Bounds on the spin states of a dimer of σ-, π- and δ-bonded ions with six electrons

The cluster has eight orbitals and six electrons, with model parameters in eV:
- ions A and B: orbitals σ, π, π′ and δ at ε = 0; U = 2.5, J = 0.5
Each atom has Σ εᵢnᵢ + U Σ nᵢ↑nᵢ↓, plus Kanamori's (U − 5J/2)nᵢnⱼ − 2J Sᵢ·Sⱼ + J(c†ᵢ↑c†ᵢ↓cⱼ↓cⱼ↑ + h.c.) for each pair of its orbitals. The hopping −t Σσ (c†ᵢσ cⱼσ + h.c.) has t = 0.4 for A(σ)–B(σ); t = 0.2 for A(π)–B(π) and A(π′)–B(π′); t = 0.05 for A(δ)–B(δ).

E(S) is this finite model's lowest energy with total spin S, measured from 6 eV, the rounded minimum without hopping. Which spin is lowest, and how much of the Hilbert space does a proof need?

Bounds are rounded outwards (lower ones down, upper ones up, after a tiny safety margin that can shift even round values). Unless stated otherwise, differences and percentages come from the printed numbers, and those marked ≤ are rounded up.

Write n(s) for an atom with n electrons and spin s. The atomic multiplets used below are
- A and B: 0(0) at 0; 1(1/2) at 0; 2(1) at 1; 2(0) at 2 and 4; 3(3/2) at 3; 3(1/2) at 4.5 and 6; 4(2) at 6; 4(1) at 8 and 9; 4(0) at 9, 10 and 12; 5(1/2) at 14.5 and 16; 6(0) at 22 and 24

Sort the states of spin S into classes by the multiplet on each atom, merging classes that differ by a symmetry of the bond pattern. If a state's parts have lengths xₖ, then ⟨H⟩ ≥ Σ fₖxₖ² − 2Σ τₖₗxₖxₗ, where fₖ is class k's atomic energy and τₖₗ, for l < k, is the norm of the hopping between two classes. So this comparison matrix's lowest eigenvalue bounds E(S) from below. H also conserves the parity of the electron count in each of {A(σ), B(σ)}, {A(π), B(π)}, {A(π′), B(π′)} and {A(δ), B(δ)}, so each parity sector can have its own matrix, and E(S) is at least the least of their bounds. Numerically a lowest state lies in (even, even, even, even) for S = 0 and (odd, odd, even, even) for S = 3. There the matrix has 16 classes for S = 0 and two classes for S = 3.

class | A B | f | τ to earlier rows, S = 0 | τ to earlier rows, S = 3 | x² at the bound, S = 3 | true weight
1 | 3(3/2) 3(3/2) | 0 | – | – | 0.820 | 0.820
2 | 4(2) 2(1) | 1 | no such state | 0.600 to 1 | 0.180 | 0.180
3 | 3(1/2) 3(1/2) | 3 | – | no such state | – | –
4 | 4(1) 2(1) | 3 | 0.569 to 1, 0.552 to 3 | no such state | – | –
5 | 4(1) 2(1) | 4 | 0.641 to 1, 0.464 to 3 | no such state | – | –
6 | 3(1/2) 3(1/2) | 4.5 | 0.347 to 4, 0.575 to 5 | no such state | – | –
7 | 4(0) 2(0) | 5 | 0.676 to 3, 0.264 to 6 | no such state | – | –
8 | 3(1/2) 3(1/2) | 6 | 0.453 to 5 | no such state | – | –
9 | 4(0) 2(0) | 6 | 0.683 to 3, 0.564 to 6, 0.348 to 8 | no such state | – | –
10 | 4(0) 2(0) | 7 | 0.426 to 6 | no such state | – | –
11 | 4(0) 2(0) | 10 + 4 − 6 = 8 | 0.409 to 6, 0.505 to 8 | no such state | – | –
12 | 4(0) 2(0) | 12 + 2 − 6 = 8 | 0.473 to 6, 0.292 to 8 | no such state | – | –
13 | 5(1/2) 1(1/2) | 8.5 | 0.600 to 4, 0.332 to 5, 0.456 to 7, 0.365 to 9, 0.246 to 10, 0.236 to 11 | no such state | – | –
14 | 4(0) 2(0) | 10 | 0.603 to 8 | no such state | – | –
15 | 5(1/2) 1(1/2) | 10 | 0.555 to 5, 0.426 to 9, 0.206 to 11, 0.357 to 12, 0.246 to 14 | no such state | – | –
16 | 6(0) 0(0) | 16 | 0.668 to 13, 0.292 to 15 | no such state | – | –
17 | 6(0) 0(0) | 18 | 0.603 to 15 | no such state | – | –

With their entries unrounded, the matrices' lowest eigenvalues are at least −0.2192 and −0.2811. Next, keep all states below a cut in f. Alone they give an upper bound. Keeping their coupling to the rest, whose own block is replaced by floors from its comparison matrix, gives a lower bound. For S = 3 the cuts keep 16, 28, 28 and 28 of 28 states. The last row is a verified diagonalization, and the others took 16 s in all.

method | E(0) | E(1) | E(2) | E(3)
classes by charge alone | ≥ −0.506 | ≥ −0.828 | ≥ −0.675 | ≥ −0.282
classes by multiplet | ≥ −0.220 | ≥ −0.270 | ≥ −0.303 | ≥ −0.282
classes by multiplet and parity | ≥ −0.220 | ≥ −0.187 | ≥ −0.239 | ≥ −0.282
cut at 1 eV | [−0.220, 0.001] | [−0.187, 0.001] | [−0.239, 0.001] | [−0.282, 0.001]
cut at 3 eV | [−0.220, 0.001] | [−0.187, −0.064] | [−0.207, −0.164] | [−0.282, −0.281]
cut at 6 eV | [−0.189, −0.184] | [−0.157, −0.154] | [−0.206, −0.203] | [−0.282, −0.281]
cut at 10 eV | [−0.188, −0.187] | [−0.157, −0.155] | [−0.206, −0.205] | [−0.282, −0.281]
all states | [−0.1877, −0.1876] | [−0.1562, −0.1561] | [−0.2054, −0.2053] | [−0.2811, −0.2810]

For S = 3 the multiplet bound in the sector shown is tight to 10⁻⁶ eV before rounding. The ground state is a septet, and the quintet is 75.6 to 75.8 meV higher. Given its upper bound, the rows down to classes by multiplet and parity already exclude the other spins shown.

With every hopping scaled, the bound by multiplet and parity and a numerical eigenvector give these brackets.

factor | E(0) | E(1) | E(2) | E(3) | width/|E(3)|
0.25 | [−0.0132, −0.0116] | [−0.0111, −0.0097] | [−0.0150, −0.0137] | [−0.02202, −0.02201] | ≤0.05%
0.5 | [−0.0532, −0.0467] | [−0.0445, −0.0389] | [−0.0597, −0.0541] | [−0.08310, −0.08309] | ≤0.02%
1.5 | [−0.519, −0.423] | [−0.508, −0.362] | [−0.539, −0.430] | [−0.52957, −0.52956] | ≤0.01%
2 | [−0.982, −0.754] | [−1.076, −0.665] | [−0.946, −0.716] | [−0.80001, −0.79999] | ≤0.01%